Choosing moments to bound the energy of a C₁₂H₁₀ hydrocarbon with two pentagons in the Pariser–Parr–Pople model

The molecule is C₁₂H₁₀, with the SMILES C=CC1=CC(C=C)=C2C=CC=C12. Its 12 carbons, numbered in that order, have one π orbital each, and the 13 bonds are 1–2–…–7, 8–9–10–11–12, 3–12, 5–8 and 8–12. The Hamiltonian is H = −Σ tᵢⱼhᵢⱼ + U Σ nᵢ↑nᵢ↓ + Σ Vᵢⱼ(nᵢ − 1)(nⱼ − 1), where hᵢⱼ = Σσ (c†ᵢσ cⱼσ + h.c.) hops along a bond. The hopping tᵢⱼ is 2.6 eV on 1–2 and 6–7, 2.2 eV on 2–3, 5–6 and 8–12, and 2.4 eV on the other bonds, with U = 11.26 eV. The geometry is idealized as flat, with bonds of 1.4 Å, regular rings, radial bonds from the rings and 120° angles in the chains; 1–2–3–12 and 8–5–6–7 are trans. The last sum has each pair of atoms once. At r Å apart, Vᵢⱼ is Ohno's form U/√(1 + (Ur/14.4)²) rounded to 0.01 eV, which at the shortest distances gives 7.59 eV at 1.40 Å, 5.54 eV at 2.265 Å and 5.25 eV at 2.425 Å.

E₀ is the lowest energy of this finite lattice model with 12 π electrons. Which of nine families of constraints raise a lower bound on it most?

Bounds are rounded outwards (lower ones down, upper ones up), and in the table of candidates, shares between 1.5% and 2% are rounded down. Unless stated otherwise, gaps and percentages come from the printed numbers.

The Hückel levels are −5.796, −3.896, −3.762, −2.222, −1.931, −1.023, 0, 2.101, 2.936, 3.730, 4.906 and 4.957 eV, so 12 free electrons close a shell below a gap of 1.023 eV, at a total of −37.26 eV. With the interaction, the best determinant found, which breaks spin symmetry with |n↑ − n↓| up to 0.23, gives E₀ ≤ −24.629 eV, and a Lanczos vector of spin 0 over 853,776 determinants gives E₀ ≤ −26.396 eV. Their difference, 1.767 eV, serves as the correlation energy.

A ground state makes the matrix ⟨A†B⟩ positive semidefinite for A, B in any list of operators, and has ⟨A†(Σnᵢ − 12)⟩ = 0, so the least ⟨H⟩ under these conditions is a lower bound. The first list has 1, cᵢσ, nᵢ, nᵢ↑nᵢ↓, cᵢ↑cᵢ↓, the spins Sᵢ and their adjoints. Averaging over spin rotations and the symmetry (1↔7, 2↔6, 3↔5, 8↔12, 9↔11) leaves 261 unknown moments, and the bound is −36.623 eV. No state has the optimal moments found. They make atom 2 empty, single and double with probabilities p₀ = 0.000, p₁ = 1.000 and p₂ = 0.000, for which Cauchy–Schwarz limits √(⟨h₁₂⟩² + ⟨h₂₃⟩²) to √(8p₁)(√p₀ + √p₂) = 0.00, yet they have √(1.786² + 0.840²) = 1.97.

At atom 3 the equations of motion are
  [c₃↑, H] = −2.2c₂↑ − 2.4c₄↑ − 2.4c₁₂↑ + 11.26n₃↓c₃↑ + φc₃↑,
  [n₃↓c₃↑, H] = 11.26n₃↓c₃↑ + φn₃↓c₃↑ − 2.2(n₃↓c₂↑ − S⁻₃c₂↓ + c†₂↓c₃↑c₃↓) − 2.4(n₃↓c₄↑ − S⁻₃c₄↓ + c†₄↓c₃↑c₃↓) − 2.4(n₃↓c₁₂↑ − S⁻₃c₁₂↓ + c†₁₂↓c₃↑c₃↓),
where φ = 7.59(n₂ − 1) + 7.59(n₄ − 1) + 7.59(n₁₂ − 1) + 5.54(n₅ − 1) + … is the potential of the other atoms.
They suggest some of these nine candidates, each taken together with adjoints, spin-rotated images and i ↔ j:
- Hubbard operators: nᵢ↓cᵢ↑ on the 12 atoms
- bond hops: c†ᵢσ cⱼσ′ on the 13 bonds
- bond pairs: cᵢσ cⱼσ′ on the 13 bonds
- spin-dressed electrons: Sᶻᵢcⱼ↑ + S⁻ᵢcⱼ↓ on the 13 bonds
- pair-dressed holes: c†ⱼ↓cᵢ↑cᵢ↓ on the 13 bonds
- electron triples: cᵢ↑cᵢ↓cⱼ↑ on the 13 bonds
- distant charge dressings: nᵢcₖ↑ on the 18 pairs i, k two bonds apart
- three-site density matrices: ρ ⪰ 0 on the 18 connected triples
- stationarity conditions: ⟨[H, A†B]⟩ = 0, true of any eigenstate, for A and B of the form cᵢ↑ or nᵢ↓cᵢ↑

Each round tries every candidate left. The table gives the share of the remaining gap that it closes, and the best is kept. A row ends when its family is kept. We stop after six rounds. Figures for sets whose bounds aren't printed use unrounded values.

candidate | round 1 | round 2 | round 3 | round 4 | round 5 | round 6
Hubbard operators | 49% | 16% | 8% | 7% | 15%
bond hops | 69%
bond pairs | 30% | 2% | 16% | 1.5% | 3% | 1%
spin-dressed electrons | 0% | 23%
pair-dressed holes | 30% | 11% | 16% | 6% | 6% | 6%
electron triples | 0% | 0.1% | 1% | 1% | 1% | 0.3%
distant charge dressings | 3% | 0.4% | 4% | 10%
three-site density matrices | 53% | 7% | 24%
stationarity conditions | 0% | 0.3% | 0.3% | 0.1% | 0.1% | 0.1%

round | added | moments | largest block | seconds for the kept set | E₀ ≥ | gap/correlation energy
1 | bond hops | 630 | 27 | 0.8 | −29.558 | 179%
2 | spin-dressed electrons | 893 | 27 | 1.6 | −28.817 | 137%
3 | three-site density matrices | 1427 | 27 | 4.4 | −28.243 | 105%
4 | distant charge dressings | 2208 | 38 | 9.9 | −28.067 | 95%
5 | Hubbard operators | 2497 | 45 | 16 | −27.816 | 80%
6 | pair-dressed holes | 3383 | 58 | 37 | −27.734 | 76%

The spin-dressed electrons work together with the bond hops: they raise the bound by under 0.001 eV in round 1, but by 0.741 eV in round 2. Once the bond hops are in, the gain from three-site density matrices falls from 5.413 eV to 0.216 eV. Leaving one family out of the final set multiplies its gap by 1.77 (bond hops), 1.32 (spin-dressed electrons), 1.11 (three-site density matrices), 1.22 (distant charge dressings), 1.18 (Hubbard operators) and 1.06 (pair-dressed holes).

Here are some uncertified moments of the optima found, beside the symmetry-averaged trial state's. Some spin correlations are left out.

moment | round 1 | round 2 | round 6 | trial state
⟨n₁⟩ | 0.987 | 0.980 | 0.980 | 0.966
⟨n₂⟩ | 0.994 | 0.993 | 0.995 | 1.003
⟨n₃⟩ | 0.973 | 0.945 | 0.938 | 0.861
⟨n₄⟩ | 1.026 | 1.062 | 1.062 | 1.153
⟨n₈⟩ | 1.036 | 1.072 | 1.075 | 1.159
⟨n₁↑n₁↓⟩ | 0.142 | 0.145 | 0.153 | 0.150
⟨n₂↑n₂↓⟩ | 0.171 | 0.181 | 0.181 | 0.186
⟨n₃↑n₃↓⟩ | 0.147 | 0.165 | 0.165 | 0.139
⟨n₄↑n₄↓⟩ | 0.155 | 0.202 | 0.211 | 0.284
⟨n₈↑n₈↓⟩ | 0.171 | 0.224 | 0.244 | 0.304
⟨h₁₂⟩ | 1.669 | 1.685 | 1.716 | 1.763
⟨h₂₃⟩ | 0.824 | 0.807 | 0.736 | 0.669
⟨h₃₄⟩ | 1.176 | 1.170 | 1.155 | 1.196
⟨h₃,₁₂⟩ | 1.038 | 1.010 | 0.993 | 0.932
⟨h₈₉⟩ | 1.117 | 1.090 | 1.072 | 0.983
⟨S₁·S₂⟩ | – | −0.396 | −0.422 | −0.437
⟨S₂·S₃⟩ | – | −0.086 | −0.094 | −0.068
⟨S₃·S₄⟩ | – | −0.204 | −0.228 | −0.192
⟨S₃·S₁₂⟩ | – | −0.155 | −0.170 | −0.107

The mean occupations per one-electron orbital, each rounded on its own, are:

level | round 1 | round 2 | round 6 | trial state
−5.796 | 1.994 | 1.988 | 1.984 | 1.982
−3.896 | 1.997 | 1.980 | 1.970 | 1.961
−3.762 | 1.982 | 1.976 | 1.962 | 1.932
−2.222 | 1.979 | 1.945 | 1.925 | 1.931
−1.931 | 1.988 | 1.944 | 1.897 | 1.820
−1.023 | 1.540 | 1.698 | 1.587 | 1.924
0.000 | 0.415 | 0.328 | 0.449 | 0.229
2.101 | 0.019 | 0.043 | 0.077 | 0.073
2.936 | 0.040 | 0.039 | 0.053 | 0.052
3.730 | 0.007 | 0.021 | 0.044 | 0.041
4.906 | 0.026 | 0.023 | 0.028 | 0.029
4.957 | 0.012 | 0.015 | 0.024 | 0.025

With the multipliers checked in interval arithmetic, the families kept give −27.734 ≤ E₀ ≤ −26.396 eV.